Ten quantum particles joined as a tree with eight leaves: bounds from springs

Ten distinguishable particles of mass 1 move in the two-dimensional continuum at zero total momentum. They are bonded along 1–2, 1–3, 2–4, 2–5, 2–6, 2–7, 2–8, 2–9, 2–10, and H = Σpᵢ²/2mᵢ + Σ_bonds v(r), with ħ = 1. Bound the ground-state energy E for v = −1/√r and v = r.

Bounds are rounded outwards (lower ones down, upper ones up), and the constants in their formulas in the safe direction. Percentages come from the printed numbers.

If the kinetic energy is at least Σap², with each p conjugate to its bond, then E is at least the sum of the lowest levels e(a) of ap² + v. The naive split divides each particle's 1/2m equally among its bonds. Any springs kr²/2 on the bonds give a split that wastes nothing: if their ground state has ⟨r²⟩ = D on a bond, then a = kD²/2 and p = Σₗ⟨rₗ·r⟩pₗ/⟨r²⟩ (optimized Hall–Post). In the tables D, a and e are rounded down in turn, and sums count each bond of a row. For k = 1 the normal modes' z = ω² solve (z − 1)⁶(z³ − 12z² + 28z − 10) = 0, and are 0.435, 1, 1, 1, 1, 1, 1, 2.55, 9.02, so Σω = ΣD ≈ 11.26.
bonds | naive a | D | a
1–2 | 1/4 + 1/16 = 5/16 | 1.165456 | 0.679143
1–3 | 1/4 + 1/2 = 3/4 | 1.349684 | 0.910823
2–4, 2–5, 2–6, 2–7, 2–8, 2–9, 2–10 | 1/16 + 1/2 = 9/16 | 1.249075 | 0.780094

For v = −1/√r, scaling gives e(a) ≥ −0.645655/a^(1/3). The best springs obey k ∝ 1/D^(5/4), solved by iteration (0.1 s) and rounded.
bond | naive e | e at k = 1 | tuned k | D | a | e
1–2 | −0.9515 | −0.73454 | 1 | 1.1888 | 0.7066 | −0.72490
1–3 | −0.7107 | −0.66608 | 0.68 | 1.6178 | 0.8898 | −0.67128
2–4 (×7) | −0.7822 | −0.70138 | 0.85 | 1.3533 | 0.7783 | −0.70192
Summing over bonds gives E ≥ −7.1376 (naive), −6.31028 (k = 1) and −6.30962 (tuned k). Parabolas α + 0.0886 kr²/2 that touch v lie above it, so envelope theory gives Σα + Σω ≤ −7.6951 + 10.3413 × √0.0886, and E ≤ −4.6169. A Gaussian with variances sD has ⟨H⟩ ≤ 2.5854/s − 8.5881/s^(1/4), so E ≤ −6.0542 at s = 1.28. Write it as exp(−ρ²/4s). Any function of this hyperradius ρ sees at most −0.57454∇² − 17.376/√ρ in 18 dimensions, the operator that reproduces those terms, so E ≤ −6.0872. On a tree, a product of two-body ground states has no cross terms, so E ≤ 9 e(1) ≤ −5.8108, as e(1) ≤ −0.645654.
Thus −6.30962 ≤ E ≤ −6.0872. Relative to the best upper bound, the three splits fall short by 17%, 3.7% and 3.7%, and the envelope misses by 24%. Tuning the springs closes under 1% of the gap left at k = 1.

For v = r, scaling gives e(a) ≥ 1.73721 a^(1/3). The best springs obey k ∝ 1/√D, solved by iteration (0.1 s) and rounded.
bond | naive e | e at k = 1 | tuned k | D | a | e
1–2 | 1.178 | 1.52700 | 1 | 1.171328 | 0.686004 | 1.53212
1–3 | 1.578 | 1.68395 | 0.91 | 1.411053 | 0.905937 | 1.68093
2–4 (×7) | 1.434 | 1.59919 | 0.96 | 1.274488 | 0.779673 | 1.59890
Summing over bonds gives E ≥ 12.794 (naive), 14.40528 (k = 1) and 14.40535 (tuned k). Parabolas α + 0.899 kr²/2 that touch v lie above it, so envelope theory gives Σα + Σω ≤ 5.223 + 11.020 × √0.899, and E ≤ 15.672. A Gaussian with variances sD has ⟨H⟩ ≤ 2.7550/s + 12.750 √s, so E ≤ 14.460 at s = 0.572. Functions of its hyperradius see at most −0.61223∇² + 3.0473 ρ in 18 dimensions, so E ≤ 14.451. On a tree, a product of two-body ground states has no cross terms, so E ≤ 9 e(1) ≤ 15.635, as e(1) ≤ 1.73722.
Thus 14.40535 ≤ E ≤ 14.451. Relative to the best upper bound, the three splits fall short by 11%, 0.32% and 0.32%, and the envelope misses by 8.4%. Tuning the springs closes under 1% of the gap left at k = 1.